Bounds on the charge dispersion of a superconducting island with Josephson energy −8 cos φ + cos 2φ − 2 cos 3φ + cos 4φ

A superconducting island has H = 4(n − g)² + V in units of its charging energy e²/2C, with V = −8 cos φ + cos 2φ − 2 cos 3φ + cos 4φ. The phase φ has period 2π, and n = −i d/dφ counts Cooper pairs, with no cut-off. The offset charge is g. V has a local minimum of −8.00 at φ = 0; a local maximum of 12.0 at φ = π. Bound the charge dispersion, Δ, which is the ground energy at g = ½ minus that at g = 0.

Bounds, including derived ones, are rounded outwards (lower ones down, upper ones up). Percentages and the relative width of Δ's interval come from the printed numbers.

Gauging g away makes ψ periodic at g = 0 and antiperiodic at g = ½. Let E₀ be the lowest periodic level, and E₊ and E₋ the lowest even and odd antiperiodic ones, so that Δ = min(E₊, E₋) − E₀. In z = cos φ, V = 8z⁴ − 8z³ − 6z² − 2z. Each of these states has the sign of a known function G, so μₜ = ∫zᵗ Gψ dφ are moments of a positive measure (Handy and Bessis). Write (H − E)Gh = GR, with primes for d/dz. Then ∫GRψ = 0 for h = zᵗ is their recursion, and their Hankel minors are nonnegative.
For E₀, with G = 1 and μ₀ = 1:
  R = (4z² − 4)h″ + 4zh′ + (8z⁴ − 8z³ − 6z² − 2z − E)h
  8μₜ₊₄ − 8μₜ₊₃ − 6μₜ₊₂ − 2μₜ₊₁ + [4t² − E]μₜ − 4t(t − 1)μₜ₋₂ = 0
  μ₄ = 0.125E + 0.25μ₁ + 0.75μ₂ + μ₃
  μ₅ = 0.125E − 0.25μ₁ + 0.125Eμ₁ + μ₂ + 1.75μ₃
  μ₆ = (32 + 7E − 2μ₁ + 4Eμ₁ − 14μ₂ + 4Eμ₂ + 88μ₃)/32
  μ₂μ₄ − μ₃² = 0.125Eμ₂ + 0.25μ₁μ₂ + 0.75μ₂² + μ₂μ₃ − μ₃² ≥ 0
For E₊, with G = cos(φ/2) and μ₀ = 1:
  R = (4z² − 4)h″ + (8z − 4)h′ + (8z⁴ − 8z³ − 6z² − 2z + 1 − E)h
  8μₜ₊₄ − 8μₜ₊₃ − 6μₜ₊₂ − 2μₜ₊₁ + [(2t + 1)² − E]μₜ − 4tμₜ₋₁ − 4t(t − 1)μₜ₋₂ = 0
  μ₄ = −0.125 + 0.125E + 0.25μ₁ + 0.75μ₂ + μ₃
  μ₅ = 0.375 + 0.125E − 0.875μ₁ + 0.125Eμ₁ + μ₂ + 1.75μ₃
  μ₆ = (41 + 7E + 10μ₁ + 4Eμ₁ − 50μ₂ + 4Eμ₂ + 88μ₃)/32
  μ₂μ₄ − μ₃² = −0.125μ₂ + 0.125Eμ₂ + 0.25μ₁μ₂ + 0.75μ₂² + μ₂μ₃ − μ₃² ≥ 0
For E₋, with G = sin(φ/2) and μ₀ = 1:
  R = (4z² − 4)h″ + (8z + 4)h′ + (8z⁴ − 8z³ − 6z² − 2z + 1 − E)h
  8μₜ₊₄ − 8μₜ₊₃ − 6μₜ₊₂ − 2μₜ₊₁ + [(2t + 1)² − E]μₜ + 4tμₜ₋₁ − 4t(t − 1)μₜ₋₂ = 0
  μ₄ = −0.125 + 0.125E + 0.25μ₁ + 0.75μ₂ + μ₃
  μ₅ = −0.625 + 0.125E − 0.875μ₁ + 0.125Eμ₁ + μ₂ + 1.75μ₃
  μ₆ = (9 + 7E − 54μ₁ + 4Eμ₁ − 50μ₂ + 4Eμ₂ + 88μ₃)/32
  μ₂μ₄ − μ₃² = −0.125μ₂ + 0.125Eμ₂ + 0.25μ₁μ₂ + 0.75μ₂² + μ₂μ₃ − μ₃² ≥ 0

An h with R > 0 contradicts this, and so excludes E. For G = 1 and E = −4.127,
  h = −z⁸ − 50z⁷ − 80z⁶ − 200z⁵ + 196z⁴ + 1330z³ + 2280z² + 5022z + 4428
  h′ = −8z⁷ − 350z⁶ − 480z⁵ − 1000z⁴ + 784z³ + 3990z² + 4560z + 5022
  h″ = −56z⁶ − 2100z⁵ − 2400z⁴ − 4000z³ + 2352z² + 7980z + 4560
  R = −8z¹² − 392z¹¹ − 234z¹⁰ − 658z⁹ + 3487.873z⁸ + 425.65z⁷ − 4802.16z⁶ + 1138.6z⁵ + 1860.892z⁴ − 747.09z³ − 130.44z² + 37.794z + 34.356
R is positive for −1 < z < 1, with minimum 0.55 at z ≈ 0.847. As h > 0 too, the local energy E + R/h exceeds E, and E₀ > −4.127 (Barta).
For G = 1 and E = −4.122,
  h = z⁸ + 40z⁷ + 70z⁶ + 170z⁵ − 170z⁴ − 1113z³ − 1905z² − 4212z − 3695
  h′ = 8z⁷ + 280z⁶ + 420z⁵ + 850z⁴ − 680z³ − 3339z² − 3810z − 4212
  h″ = 56z⁶ + 1680z⁵ + 2100z⁴ + 3400z³ − 2040z² − 6678z − 3810
  R = 8z¹² + 312z¹¹ + 234z¹⁰ + 558z⁹ − 2959.878z⁸ − 699.12z⁷ + 4488.54z⁶ − 457.26z⁵ − 2188.74z⁴ + 386.214z³ + 421.59z² − 107.864z + 9.21
R is positive for −1 < z < 1, with minimum 2.5 at z ≈ 0.127. Here h < 0, so the local energy E + R/h is below E, and E₀ < −4.122.
For G = cos(φ/2) and E = −4.108,
  h = −z⁶ − 2z⁵ − 0.7z⁴ + 11.3z³ + 18z² + 41z + 60.6
  h′ = −6z⁵ − 10z⁴ − 2.8z³ + 33.9z² + 36z + 41
  h″ = −30z⁴ − 40z³ − 8.4z² + 67.8z + 36
  R = −8z¹⁰ − 8z⁹ + 16.4z⁸ + 110z⁷ − 111.308z⁶ − 108.616z⁵ + 126.6244z⁴ + 4.5204z³ − 23.656z² + 1.028z + 1.5448
R is positive for −1 < z < 1, with minimum 0.15 at z ≈ 0.925. Also h > 0, so E₊ > −4.108.
For G = cos(φ/2) and E = −4.094,
  h = z⁶ + 2z⁵ + z⁴ − 12z³ − 18.2z² − 42.6z − 62
  h′ = 6z⁵ + 10z⁴ + 4z³ − 36z² − 36.4z − 42.6
  h″ = 30z⁴ + 40z³ + 12z² − 72z − 36.4
  R = 8z¹⁰ + 8z⁹ − 14z⁸ − 118z⁷ + 113.494z⁶ + 100.988z⁵ − 96.906z⁴ − 25.128z³ + 23.6892z² − 0.2044z + 0.172
R is positive for −1 < z < 1, with minimum 0.099 at z ≈ 0.706. Here h < 0, so the local energy E + R/h is below E, and E₊ < −4.094.
Together these prove 0.014 < E₊ − E₀ < 0.033. The table has the best bounds found as more moments are used, each with an exactly checked h. Diagonalization guides the search for E.

moments up to | E₀ | E₊ | E₋ | Δ | seconds
z⁴ | [−8.1, 12.1] | [−7.1, 13.1] | [−7.1, 13.1] | ≤ 21.2 | 0.1
z⁶ | [−4.9, −3.1] | [−4.37, −3.62] | [0.1, 3.9] | ≤ 1.28 | 0.09
z⁸ | [−4.32, −3.92] | [−4.22, −4.00] | [2.03, 2.64] | ≤ 0.32 | 0.1
z¹⁰ | [−4.136, −4.112] | [−4.106, −4.0961] | [2.259, 2.290] | [0.0060, 0.0399] | 0.1
z¹² | [−4.1250, −4.1238] | [−4.10057, −4.10002] | [2.2712, 2.2735] | [0.02323, 0.02498] | 0.2
z¹⁶ | [−4.1243848, −4.1243835] | [−4.10031686, −4.10031628] | [2.2724313, 2.2724343] | [0.02406664, 0.02406852] | 0.3

The last interval for Δ has a width of 7.8×10⁻⁵ times its midpoint. At g = ½ the ground state is even about φ = 0 in this gauge, and the first excitation energy lies in [6.37274758, 6.37275116].

The same method gives Δ as the capacitance is scaled, with V and the unit of energy kept. The semiclassical estimate is 2ω exp(−S)/√(eπ), where ω is a well's harmonic quantum and S the action under the barrier at ω/2 above the minimum.

factor | Δ | ω | S | estimate | against the nearer bound
0.5 | [0.2640063, 0.2640072] | 9.798 | 3.471 | 0.208 | 21% below
1 | [0.02406664, 0.02406852] | 6.928 | 5.731 | 0.0154 | 36% below
2 | [0.0007845, 0.0007859] | 4.899 | 8.932 | 4.43×10⁻⁴ | 44% below
3 | [0.000056091, 0.000056103] | 4.000 | 11.400 | 3.06×10⁻⁵ | 45% below